15 particles with the Yukawa repulsion exp(−5r)/r in a periodic 3D cell

15 identical classical particles lie in a periodic cell of volume 15, which is the primitive cell of an fcc lattice. They and their images interact by v(r) = exp(−5r)/r. Enclose e₀, the least value of the energy per particle e.

Bounds are rounded outwards (lower ones down, upper ones up). Gaps come from the printed bounds.

The edges are 2.768, 2.768, 2.768, and the wave exp(2πik·x) with indices (n₁ n₂ n₃) has k² = q/15.326, where q = 3n₁² + 3n₂² + 3n₃² − 2n₁n₂ − 2n₁n₃ − 2n₂n₃. Take Ewald's split v = s + w with s = ∫ exp(−τr²) exp(−6.25/τ) dτ/√(πτ) over τ > π, and let a hat denote the Fourier transform. Then e = b + ½ Σ s(r) + ½ Σ m ŵ(k). The first sum is over a particle's partners and images, averaged over particles, and the second over k ≠ 0, with m = |Σ exp(2πik·x)|²/225. The constant is b = [ŵ(0) − w(0)]/2 = 0.012788. Both sums are nonnegative, so e₀ ≥ 0.01278.

A Bravais lattice fits if its reciprocal basis has integer indices with determinant ±15. The best found are:
basis | q | first three r (partners) | ½ Σ s | ½ Σ m ŵ | e, at most
(1 −2 0) (2 0 −1) (2 3 2) | 19, 19, 19 | 1.092 (8), 1.238 (4), 1.305 (2) | 0.005265 | 0.002654 | 0.02071
(1 0 2) (1 3 2) (3 2 1) | 11, 20, 20 | 0.959 (4), 1.06 (2), 1.196 (2) | 0.00931 | 0.00446 | 0.02656
(1 −1 −1) (3 2 2) (1 0 3) | 11, 19, 24 | 0.923 (2), 1.028 (4), 1.292 (4) | 0.00940 | 0.00445 | 0.02664
(1 −1 −1) (3 2 2) (1 2 −1) | 11, 19, 20 | 0.923 (2), 0.959 (2), 1.123 (2) | 0.00994 | 0.00455 | 0.02728
None of 304 numerical descents beats the first.

Following Delsarte and Yudin, move a function g(x) = Σ g_k cos(2πk·x)/15 from the first sum to the second. Both stay nonnegative if g lies below s summed over images and g_k ≥ −ŵ(k), and the bound rises by [g₀ − g(0)]/2. Linear programs find g, and Taylor bounds on boxes prove the inequality. Gaps are relative to the 0.00792 between b and the upper bound. Unused waves have g_k = 0, so their ½ Σ m ŵ is dropped, which is listed for the best trial on the same scale. The relaxed (dual) optimum can give an unused wave an impossible m ≤ −0.002, and the first with k² < 5.5 is named.
q up to | waves | lower bound | gap | dropped | violated | seconds
4 | 14 | 0.01572 | 63% | 34% | m(2 1 1) = −0.21 | 0.2
11 | 50 | 0.01714 | 45% | 34% | m(2 2 2) = −0.17 | 0.5
16 | 64 | 0.01770 | 38% | 34% | m(3 3 1) = −0.029 | 0.7
36 | 258 | 0.02032 | 4.9% | 0.10% | m(4 4 2) = −0.033 | 0.9
56 | 458 | 0.02033 | 4.8% | under 0.1% | m(5 4 1) = −0.090 | 3.2
72 | 644 | 0.02034 | 4.7% | under 0.1% | – | 5.8
So 0.02034 ≤ e₀ ≤ 0.02071.

Some waves of the best certificate, with m averaged over those related by symmetry (uncertified; 0 means zero within the solvers' tolerance):
indices | number | q | k | ŵ | ŵ + g_k | m, relaxed | m, trial
(1 1 1) | 8 | 3 | 0.442 | 0.0284 | 0.0394 | 0 | 0
(1 1 0) | 6 | 4 | 0.511 | 0.0214 | 0.0297 | 0 | 0
(2 1 1) | 12 | 8 | 0.722 | 0.00731 | 0.00856 | 0 | 0
(2 2 1) | 24 | 11 | 0.847 | 0.00338 | 0.00304 | 0 | 0
(2 2 2) | 8 | 12 | 0.885 | 0.00263 | 0.00221 | 0 | 0
(2 2 0) | 6 | 16 | 1.022 | 0.000977 | 0 | 0.080 | 0
(3 2 2) | 24 | 19 | 1.113 | 0.000473 | 0 | 0.18 | 0.33
(3 2 1) | 24 | 20 | 1.142 | 0.000372 | 0 | 0.26 | 0.17
(3 3 2) | 24 | 24 | 1.251 | 0.000145 | 0 | 0.096 | 0
(3 3 0) | 6 | 36 | 1.533 | 9.11×10⁻⁶ | 8.8×10⁻⁵ | 0 | 0.33
Over all waves, and from unrounded values, the trial's ½ Σ (ŵ + g_k) m is 24% of the gap, with 24% from (3 3 0), and its pairs' s − g is the rest.

The infinite fcc crystal has e = 0.02063. That lies within the enclosure, so no frustration is proved.